Casimir bounds for Ni₁₂Mn₂ as a hexacapped hexagonal bipyramid

Sites 1…12 are Ni²⁺ (s = 1); sites 13, 14 are Mn²⁺ (s = 5/2). H = Σ J Sᵢ·Sⱼ over 36 bonds (model values, cm⁻¹):
J = −8 on 1–2, 1–6, 2–3, 3–4, 4–5, 5–6
J = 4 on 1–13, 1–14, 2–13, 2–14, 3–13, 3–14, 4–13, 4–14, 5–13, 5–14, 6–13, 6–14, 7–13, 8–14, 9–13, 10–14, 11–13, 12–14
J = −4 on 1–7, 1–12, 2–7, 2–8, 3–8, 3–9, 4–9, 4–10, 5–10, 5–11, 6–11, 6–12
Bound E₀, the lowest of its 1.9×10⁷ energies, by splitting H into solvable pieces.

Bounds are rounded outwards (lower ones down, upper ones up). Gaps, the slack and its shares come from the printed numbers.

If H is a sum of pieces, E₀ is at least the sum of their lowest eigenvalues. S(A) sums the spins on the sites A, so S(A)² = Σ s(s+1) + 2Σ Sᵢ·Sⱼ. Two such spins of sizes a and b, coupled to c (written a ⊗ b → c), have S(A)·S(B) = [c(c+1) − a(a+1) − b(b+1)]/2. Images are under the 12 symmetries generated by (2 6)(3 5)(7 12)(8 11)(9 10)(13 14) and (1 2)(3 6)(4 5)(8 12)(9 11).

Minimizing each bond, E₀ ≥ −6×8×1×1 − 12×4×1×1 − 18×4×1×(5/2 + 1) = −348. That would need S₁₃·S(1…7,9,11) = −9×3.5 = −31.5, below its minimum −25.

A star is a site with some of its neighbours. A linear program shares the couplings among stars:
  4 S₁₃·S(1…7,9,11) ≥ −4×(5/2)×(9 + 1) = −100; likewise S₁₄·S(1…6,8,10,12)
  −8 S₁·S₂ ≥ −8×1×1 = −8; likewise S₁·S₆, S₂·S₃, S₃·S₄, S₄·S₅ and S₅·S₆
  −4 S₁·S₇ ≥ −4×1×1 = −4 [12 images]
So E₀ ≥ −2×100 − 6×8 − 12×4 = −296. Triangles and tetrahedra such as S(1,2,7,13)² gain nothing. Bicliques such as S(13,14)·S(1…6) gain nothing.

Any state's mean energy bounds E₀ from above. A collinear state with 13, 14 down satisfies every bond and gives −18×10 − 6×8 − 12×4 = −276. In a coupled state Sᵢ acts as gᵢS(A) (projection theorem), with g = 1 at first. Joining A to B adds the energy K times the product S(A)·S(B), where K = Σ J gᵢgⱼ over the bonds between them:
  Align S(1…7,9,11) to 9: g = 1/9, inner bonds −6×8×1 − 6×4×1 = −72.
  Align S(8,10,12) to 3: g = 1/3.
  S(1…7,9,11) with S₁₃, 9 ⊗ 5/2 → 13/2: product (48.75 − 90 − 8.75)/2 = −25, K = 9×4×(1/9) = 4, energy −100; g scales by (90 − 25)/48.75 = 4/3 and −1/3.
  S(1…7,9,11,13) with S(8,10,12), 13/2 ⊗ 3 → 19/2: product (99.75 − 48.75 − 12)/2 = 19.5, K = −6×4×(4/27)×(1/3) = −32/27, energy −208/9; g scales by (48.75 + 19.5)/99.75 = 13/19 and 6/19.
  S(1…13) with S₁₄, 19/2 ⊗ 5/2 → 7: product (56 − 99.75 − 8.75)/2 = −26.25, K = 6×4×(52/513) + 3×4×(2/19) = 632/171, energy −5530/57.
So E₀ ≤ −72 − 100 − 208/9 − 5530/57 < −292.12, with S = 7.

method | certified E₀ | relative gap to −294.132
36 bonds | ≥ −348.00 | 18%
+ 1370 stars | ≥ −296.00 | 0.64%
+ 36 triangles and tetrahedra | ≥ −296.00 | 0.64%
+ 129 bicliques | ≥ −296.00 | 0.64%
+ mixtures of S(A)², S(B)², S(A)·S(B) on pairs, ≤ 6 connected sites, stars or bicliques (0.1 s) | ≥ −296.00 | 0.64%
SDP, ⟨O†O⟩ ≥ 0 for O linear in the spins (13 moments, <0.1 s) | ≥ −493.20 | 68%
SDP, O quadratic (412 moments, 0.5 s) | ≥ −294.195 | 0.021%
collinear | ≤ −276.00 | 6.2%
coupled | ≤ −292.12 | 0.68%
matrix-product state (80 multiplets kept, S = 7, 3 s) | ≤ −294.132 | 0

Uncertified ⟨Sᵢ·Sⱼ⟩, averaged over images, in the matrix-product state (coupled state in brackets): 1.00 (1.00) on 1–2, 0.99 (0.98) on 1–7, −2.74 (−2.72) on 1–13, −2.81 (−2.77) on 7–13. The last split's slack, −294.132 + 296 = 1.868, divides among its pieces by how far their means in that state (from unrounded correlations) exceed their minima:
piece | mean | minimum | share with images
4 S₁₃·S(1…7,9,11) | −99.357 | −100 | 69%
−4 S₁·S₇ | −3.9515 | −4 | 31%
−8 S₁·S₂ | −7.999998 | −8 | <0.5%